Ground-state conditions on ⟨XX + YY⟩ for the spin-1/2 XY model in a field on the Pt₃O₄ net, h = 1.5

Spins 1/2 with Pauli matrices X, Y, Z sit on the infinite Pt₃O₄ net (four- and three-coordinated sites). Its 3D cell has 14 sites (A1 to A6, B1 to B8), and B2(0,1,0) is B2 shifted by (0,1,0) cells. Each cell's 24 bonds are equivalent, with J = 1: A1–B1, A1–B2, A1–B3, A1–B4, A2–B2(0,1,0), A2–B3, A2–B6, A2–B8(0,1,0), A3–B1(0,−1,0), A3–B4, A3–B5, A3–B7, A4–B5, A4–B6, A4–B7(0,1,0), A4–B8, A5–B2, A5–B4(0,0,1), A5–B5(1,0,1), A5–B8(1,0,0), A6–B1, A6–B3(0,0,−1), A6–B6(1,0,−1), A6–B7(1,1,0).
H = Σ J (XᵢXⱼ + YᵢYⱼ) − h Σ Zᵢ counts each bond once, with h = 1.5. Bound t, the mean of ⟨XX + YY⟩ over the bonds, from both sides, for every periodic state that has the least energy per site, e.

Bounds and ranges are rounded outwards (lower ends down, upper ends up), and a tiny safety margin can shift even round values. Widths and percentages come from the printed numbers.

Let t be the mean of ⟨XX + YY⟩ over the bonds and m(A), m(B) those of ⟨Z⟩ over each letter's sites. Then e = (12/7)t − (9/14)m(A) − (6/7)m(B). Averaged over spin rotations about z, a bond has ⟨XX⟩ = ⟨YY⟩ = t/2. A ground state is stationary, ⟨[H, O]⟩ = 0 for any local O. It is also stable, ⟨P†[H, P]⟩ ≥ 0, as no local operator P can lower its energy (Bratteli–Kishimoto–Robinson). Both conditions are linear in the state, so they survive averaging over symmetries.

Call A1 site 0 and its neighbours B1, B2, B3, B4 sites 1 to 4. Then
  [H, X₀]/2i = −1.5 Y₀ − Z₀Y₁ − Z₀Y₂ − Z₀Y₃ − Z₀Y₄
  [H, Y₀]/2i = 1.5 X₀ + Z₀X₁ + Z₀X₂ + Z₀X₃ + Z₀X₄
For P = aX₀ + ibY₀, stability reads a²(1.5 m(A) − 2t) + 2ab(−1.5) + b²(1.5 m(A) − 2t) ≥ 0 for all real a and b. In particular a = ±b gives 3m(A) − 4t − 3 ≥ 0 and 3m(A) − 4t + 3 ≥ 0.
Stationarity of Y₀X₁, with equivalent strings merged and A3(0,1,0) as site 5, is
  m(A) − m(B) − 2⟨Y₀Z₁Y₅⟩ + ⟨Z₀X₁X₂⟩ + 2⟨Z₀X₁X₃⟩ = 0.

Any state bounds e from above. These repeat a unit along the given cell vectors, perhaps with commuting or disjoint gates on top, so that interval arithmetic can evaluate them on the infinite lattice.
optimized unit | repeated by | e ≤
14 unentangled spins | (1,0,0) (0,1,0) (0,0,1) | −2.0469
14 spins with 24 commuting gates exp(−iθSᶻSᶻ), one a bond, in local axes | (1,0,0) (0,1,0) (0,0,1) | −2.1553
one 16-site and one 12-site cluster | (1,0,0) (0,1,0) (0,0,2) | −2.1188
one 16-site and one 12-site cluster joined by five 4-site, one 3-site and one 2-site gate | (1,0,0) (0,1,0) (0,0,2) | −2.1594

The matrix ⟨P†Q⟩ over any list of operators is positive semidefinite in every state. A ground state averaged over symmetries keeps its energy, so entries can be equated under translations and 48 point operations, and many vanish or coincide by spin symmetries and time reversal. Optimizing over the remaining entries, or moments, is a semidefinite program, whose dual certificate is verified in interval arithmetic. Lists are centred on A1 and B1, with 1 included, and reach is the sum of an operator's sites' distances from the centre, in bonds. This positivity uses X, Y, Z to reach 3 (111+93); H's own bond strings to reach 3 (24+24); other Pauli strings on bonds to reach 3 (84+84); products of spins two steps apart to reach 2 (126+108). Stability uses X, Y, Z to reach 3 (111+93); bond strings to reach 1 (36+27). The equations come from those short products O of two listed operators whose commutator needs no new moment. Each row minimizes and maximizes t, and also e where no trial energy is assumed.
row | constraints | moments | equations | t | width, of the possible 4 | e | seconds for t
1 | positivity, and e at most the unentangled state's | 948 | 0 | −1.141 to −0.611 | 13% | ≥ −2.2298 | 2
2 | positivity, and e at most the best trial state's | 948 | 0 | −1.108 to −0.782 | 8.2% | ≥ −2.2298 | 3
3 | positivity and stationarity, with no trial state | 948 | 28 | −1.145 to 1.145 | 57% | −2.2287 to 2.2287 | 2
4 | row 3, and stability for P on one site | 948 | 28 | −1.145 to 0.001 | 29% | −2.2287 to −1.4999 | 2
5 | row 3, and stability for sums of one-site operators | 1075 | 45 | −1.046 to −0.191 | 21% | −2.2287 to −1.4999 | 3
6 | row 5, with bond strings in those sums | 1377 | 90 | −1.045 to −0.262 | 20% | −2.2287 to −1.5004 | 5
7 | row 6 without stationarity | 1377 | 0 | −1.053 to −0.260 | 20% | −2.2298 to −1.5002 | 5
8 | row 6, and e at most the best trial state's | 1377 | 90 | −1.045 to −0.839 | 5.2% | ≥ −2.2287 | 5
9 | row 8 with longer lists | 3542 | 196 | −1.012 to −0.856 | 3.9% | ≥ −2.2091 | 46

Row 9 takes X, Y, Z to reach 4 (213+210); H's own bond strings to reach 5 (72+60); three-spin products to reach 2 (162+81) for positivity and X, Y, Z to reach 4 (213+210) for stability. The trial energy alone (row 2) leaves a window of 0.326, stability and stationarity alone (row 6) leave 0.783, and together (row 8) they leave 0.206. With no wavefunction at all, the conditions prove e ≤ −1.5004, which is weaker than even the unentangled state.

The rows' certificates aren't printed. Row 9 gives the best lower bound on e, and a trial state the best upper one. So −2.2091 ≤ e ≤ −2.1594, which is 0.1125 to 0.1622 below the unentangled state's −2.0469. Diagonalizing 14 sites with periods (1,0,0) (0,1,0) (0,0,1) gives an uncertified −2.2309, which the lower bound rules out for the infinite lattice.
The result is −1.012 ≤ t ≤ −0.856, from row 9. The unentangled state has −0.808, which is ruled out, and the best trial state has −0.929. Row 8 also bounds other symmetry-averaged means:
mean | proved range
m(A) | 0.142 to 0.423
m(B) | 0.281 to 0.537
XX on A1–A2 (2 steps apart) | 0.331 to 0.463
XX on A1–B5 (3 steps apart) | −0.483 to −0.199
XX on A1–B1(0,−1,0) (3 steps apart) | −0.492 to −0.196
XX on A1–A4 (4 steps apart) | 0.094 to 0.609

At other fields, row 6 needs no trial state to give:
h | t | e | width of e's range, relative to its lower end
0.5 | −1.141 to −0.326 | −1.9900 to −0.6986 | 65%
1 | −1.109 to −0.322 | −2.0789 to −1.0487 | 50%
2 | −0.948 to −0.168 | −2.4392 to −1.9999 | 18%
2.5 | −0.800 to −0.065 | −2.7155 to −2.4999 | 7.9%
3.5 | −0.001 to 0.001 | −3.5001 to −3.4999 | 0.0057%